The Neumann gap of a polyomino of 18 squares

· · A B C ·
· · D E F G
· H I J · ·
K L M N · ·
O P Q R · ·

With ∂ψ/∂n = 0 on the boundary of these 18 unit squares, the continuum −∇² has λ₁ = 0. Bound λ₂. Where is its eigenfunction steepest?

Bounds are rounded outwards (lower ones down, upper ones up). Widths come from the printed bounds.

Let m be the mean of ψ on a square. Over adjacent pairs, Σ(m − m′)² ≤ ∫|∇ψ|², and the variance within the squares is at most ∫|∇ψ|²/π². Adding the variances between and within them gives 1/λ₂ ≤ 1/a + 1/π², where a is the gap of the squares' graph Laplacian.

Dropping BE, CF, EJ, LM, MN, OP, PQ and QR leaves a tree. Join every pair of squares by its path. By Cauchy–Schwarz, 18/a is at most the largest total length of the paths through one link.

link | smaller side | sizes | each side's summed distances to it | total length
DI | ABCDEFG | 7, 11 | 12, 22 | 7×11 + 11×12 + 7×22 = 363
HI | HKLOP | 5, 13 | 8, 28 | 5×13 + 13×8 + 5×28 = 309
HL | KLOP | 4, 14 | 4, 41 | 4×14 + 14×4 + 4×41 = 276
AD | ABC | 3, 15 | 3, 39 | 3×15 + 15×3 + 3×39 = 207
DE | EFG | 3, 15 | 3, 39 | 3×15 + 15×3 + 3×39 = 207
IJ | JNR | 3, 15 | 3, 35 | 3×15 + 15×3 + 3×35 = 195
KL | KO | 2, 16 | 1, 56 | 2×16 + 16×1 + 2×56 = 160
AB | BC | 2, 16 | 1, 54 | 2×16 + 16×1 + 2×54 = 156
EF | FG | 2, 16 | 1, 54 | 2×16 + 16×1 + 2×54 = 156
JN | NR | 2, 16 | 1, 50 | 2×16 + 16×1 + 2×50 = 148
IM | MQ | 2, 16 | 1, 38 | 2×16 + 16×1 + 2×38 = 124
KO | O | 1, 17 | 0, 72 | 17 + 72 = 89
BC | C | 1, 17 | 0, 70 | 17 + 70 = 87
FG | G | 1, 17 | 0, 70 | 17 + 70 = 87
NR | R | 1, 17 | 0, 66 | 17 + 66 = 83
LP | P | 1, 17 | 0, 58 | 17 + 58 = 75
MQ | Q | 1, 17 | 0, 54 | 17 + 54 = 71

So a ≥ 6/121 and λ₂ ≥ 0.0493. The full Laplacian has the diagonal (2, 3, 2, 3, 4, 3, 1, 2, 4, 3, 2, 4, 4, 3, 2, 3, 3, 2). With 0.186 taken off it, the pivots are 1.81, 2.26, 1.37, 2.09, 2.39, 1.21, −0.013, 1.81, 13.9, 8.46, 1.81, 2.66, 3.18, 2.46, 1.13, 1.02, 1.00, 0.010. Only G's is negative, so a > 0.186 and λ₂ ≥ 0.182. From above, try a bilinear ψ with these corner values:

  ·   ·  14  15  19  20   ·
  ·   ·  11  12  17  21  24
  ·  −8  −1   5  11  22  24
−17 −12  −8  −4  −2   ·   ·
−17 −16 −13 −10  −9   ·   ·
−18 −17 −15 −12 −11   ·   ·

Summed from A to R, ∫|∇ψ|² = (60 + 160 + 48 + 640 + 436 + 424 + 40 + 372 + 538 + 838 + 94 + 196 + 256 + 268 + 12 + 52 + 78 + 30)/6 = 757, ∫ψ² = (6114 + 9010 + 13362 + 1954 + 4774 + 11542 + 18652 + 2076 + 412 + 640 + 8692 + 5500 + 2884 + 1540 + 10410 + 8398 + 5664 + 3984)/36 = 9634/3 and ∫ψ = 7/4. Without its mean, ψ gives λ₂ ≤ 0.236. On triangles of diameter h, Crouzeix–Raviart elements with Liu's correction, and conforming linear ones, give these lower and upper bounds:

h | edges | lower | upper | width/upper | time
1 | 119 | 0.199 | 0.237 | 16% | 10 ms
1/2 | 454 | 0.208 | 0.223 | 6.7% | 20 ms
1/4 | 1772 | 0.2129 | 0.2183 | 2.5% | 50 ms
1/8 | 7000 | 0.2144 | 0.2166 | 1.0% | 0.4 s (also bounding λ₃ to λ₆)

As the last mesh also gives λ₃ ≥ 0.720, the level is simple. An accurate trial state spends these percentages of its kinetic energy in each square, uncertified:

 ·  ·  2  3  1  ·
 ·  · 12 12  8  1
 ·  7 14 16  ·  ·
 2  5  6  6  ·  ·
<1  2  2  1  ·  ·

E, I and J take 42% of it, on 17% of the area.